A correlation in the repulsive lattice gas on the trilayer square lattice

The infinite trilayer square lattice has sites A, B and C in each cell (x,y). The bonds are A–A(1,0), A–A(0,1), A–B, B–B(1,0), B–B(0,1), B–C, C–C(1,0), C–C(0,1) and their translates, where a bare letter means cell 0. Each site holds n = 0 or 1 particles. The Boltzmann weight has a factor (3/5)^(nᵢnⱼ) for each bond and 6^nᵢ for each site. Bound ⟨nᵢnⱼ⟩ on sites A and A(1,0), averaged over the lattice's symmetries, in any periodic Gibbs state.

Bounds are rounded outwards (lower ones down, upper ones up), and the gaps between them come from the printed numbers.

Averaging over lattice symmetries keeps a state Gibbs. In a Gibbs state any finite set of free sites has Boltzmann probabilities given its boundary (the Dobrushin–Lanford–Ruelle equations), but the boundary's distribution is unknown. So any quantity's average lies between its least and greatest conditional mean, and terms that average to zero by symmetry may be added to it first. The tables give these conditional means, with one boundary state for each distinct row of means, and in each ⟨X⟩ is the wanted average.

Let site 0 = A be free, with the boundary 1 = A(1,0), 2 = A(−1,0), 3 = A(0,1), 4 = A(0,−1), 5 = B. Take X = (n₀n₁ + n₀n₂ + n₀n₃ + n₀n₄)/4, Y = n₀ and V = (n₁ + n₂ + n₃ + n₄)/4. By symmetry ⟨Y⟩ = ⟨V⟩.
boundary | odds 0:1 | X | Y | V | X + (5/23)(Y − V) | X + (2/9)(Y − V)
00000 | 1:6 | 0 | 6/7 | 0 | 0.186 | 0.190
00001 | 5:18 | 0 | 18/23 | 0 | 0.170 | 0.174
00010 | 5:18 | 9/46 | 18/23 | 1/4 | 0.311 | 0.314
00011 | 25:54 | 27/158 | 54/79 | 1/4 | 0.265 | 0.267
00110 | 25:54 | 27/79 | 54/79 | 1/2 | 0.382 | 272/711
00111 | 125:162 | 81/287 | 162/287 | 1/2 | 0.296 | 0.297
01110 | 125:162 | 243/574 | 162/287 | 3/4 | 0.383 | 0.382
01111 | 625:486 | 0.3281 | 0.4374 | 3/4 | 0.260 | 0.259
11110 | 625:486 | 0.437 | 0.437 | 1 | 0.315 | 0.312
11111 | 3125:1458 | 0.3181 | 0.3181 | 1 | 0.1699 | 0.167
X + (5/23)(Y − V) is least at 11111, so ⟨X⟩ ≥ 0.1699. X + (2/9)(Y − V) is greatest at 00110, so ⟨X⟩ ≤ 272/711.

Let sites 0 = A and 1 = A(0,1) be free, with the boundary 2 = A(1,0), 3 = A(−1,0), 4 = A(0,−1), 5 = B, 6 = A(1,1), 7 = A(−1,1), 8 = A(0,2), 9 = B(0,1). Take X = n₀n₁ and Y = (n₂n₆ + n₃n₇)/2. By symmetry ⟨X⟩ = ⟨Y⟩.
boundary | X | Y | X − (1/12)(X − Y) | X − (2/9)(X − Y)
00000000 | 108/173 | 0 | 0.572 | 0.486
00000001 | 324/589 | 0 | 0.504 | 0.428
00000011 | 0.459 | 0 | 0.421 | 0.357
00000111 | 0.360 | 0 | 0.330 | 0.280
00001111 | 0.265 | 0 | 0.243 | 0.206
00010001 | 0.487 | 0 | 0.446 | 0.379
00010011 | 0.4083 | 0 | 0.374 | 0.318
00010111 | 0.322 | 0 | 0.295 | 0.250
00011111 | 0.238 | 0 | 0.218 | 0.185
00110011 | 0.345 | 0 | 0.316 | 0.268
00110111 | 0.274 | 0 | 0.251 | 0.213
00111111 | 0.2037804 | 0 | 0.186799 | 0.158
01000100 | 0.487 | 1/2 | 0.488 | 0.490
01000101 | 0.4083 | 1/2 | 0.416 | 0.429
01000111 | 0.322 | 1/2 | 0.337 | 0.362
01001111 | 0.238 | 1/2 | 0.260 | 0.296
01010101 | 0.345 | 1/2 | 0.358 | 0.379
01010111 | 0.274 | 1/2 | 0.293 | 0.324
01011111 | 0.2038 | 1/2 | 0.228 | 0.270
01110111 | 0.2191 | 1/2 | 0.243 | 0.282
01111011 | 0.219 | 0 | 0.201 | 0.170
01111111 | 0.164 | 1/2 | 0.192 | 0.239
11001100 | 0.3448 | 1 | 0.399 | 0.4904
11001101 | 0.2737 | 1 | 0.334 | 0.435
11001111 | 0.204 | 1 | 0.270 | 0.381
11011101 | 0.219 | 1 | 0.284 | 0.393
11011111 | 0.164 | 1 | 0.234 | 0.350
11111111 | 0.124 | 1 | 0.197 | 0.319
X − (1/12)(X − Y) is least at 00111111, so ⟨X⟩ ≥ 0.1867. X − (2/9)(X − Y) is greatest at 11001100, so ⟨X⟩ ≤ 0.4904.

Using every such identity gives a linear program for the boundary states' probabilities. Each row below adds one set of free sites, which replaces any that it contains. Gaps are relative to |⟨nᵢnⱼ⟩|, which is 0.300 at the last row's midpoint.
region added | unknowns | ⟨nᵢnⱼ⟩ ≥ | ⟨nᵢnⱼ⟩ ≤ | gap | time
each single site | 30 | 0.196 | 0.338 | 47% | 0.02 s
A, A(0,1) | 106 | 0.280 | 0.317 | 12% | 0.02 s
A, B | 198 | 0.281 | 0.317 | 12% | 0.04 s
B, B(0,1) | 414 | 0.282 | 0.317 | 12% | 0.1 s
A, A(1,0), A(0,1) | 870 | 0.291 | 0.310 | 6.3% | 1 s
A, A(0,1), A(0,2) | 1,494 | 0.294 | 0.308 | 4.7% | 4 s
A, A(1,0), A(0,1), A(1,1) | 1,520 | 0.294 | 0.308 | 4.7% | 3 s
A(1,−1), A, A(1,0), A(2,0), A(1,1) | 2,132 | 0.294 | 0.306 | 4.0% | 9 s
A(1,−1), A, A(1,0), B(1,0), A(2,0), A(1,1) | 2,022 | 0.294 | 0.306 | 4.0% | 10 s

In row 3, the range is [0.124, 0.625] from one region and its own symmetries alone, [0.249, 0.344] with identities between single sites and [0.280, 0.318] with those between pairs. With the weight (3/5)^(nᵢnⱼ) changed to w^(nᵢnⱼ), row 3 gives [0.018, 0.104] at w = 1/4, [0.088, 0.176] at w = 2/5, [0.457, 0.466] at w = 3/4 and [0.556, 0.559] at w = 5/6.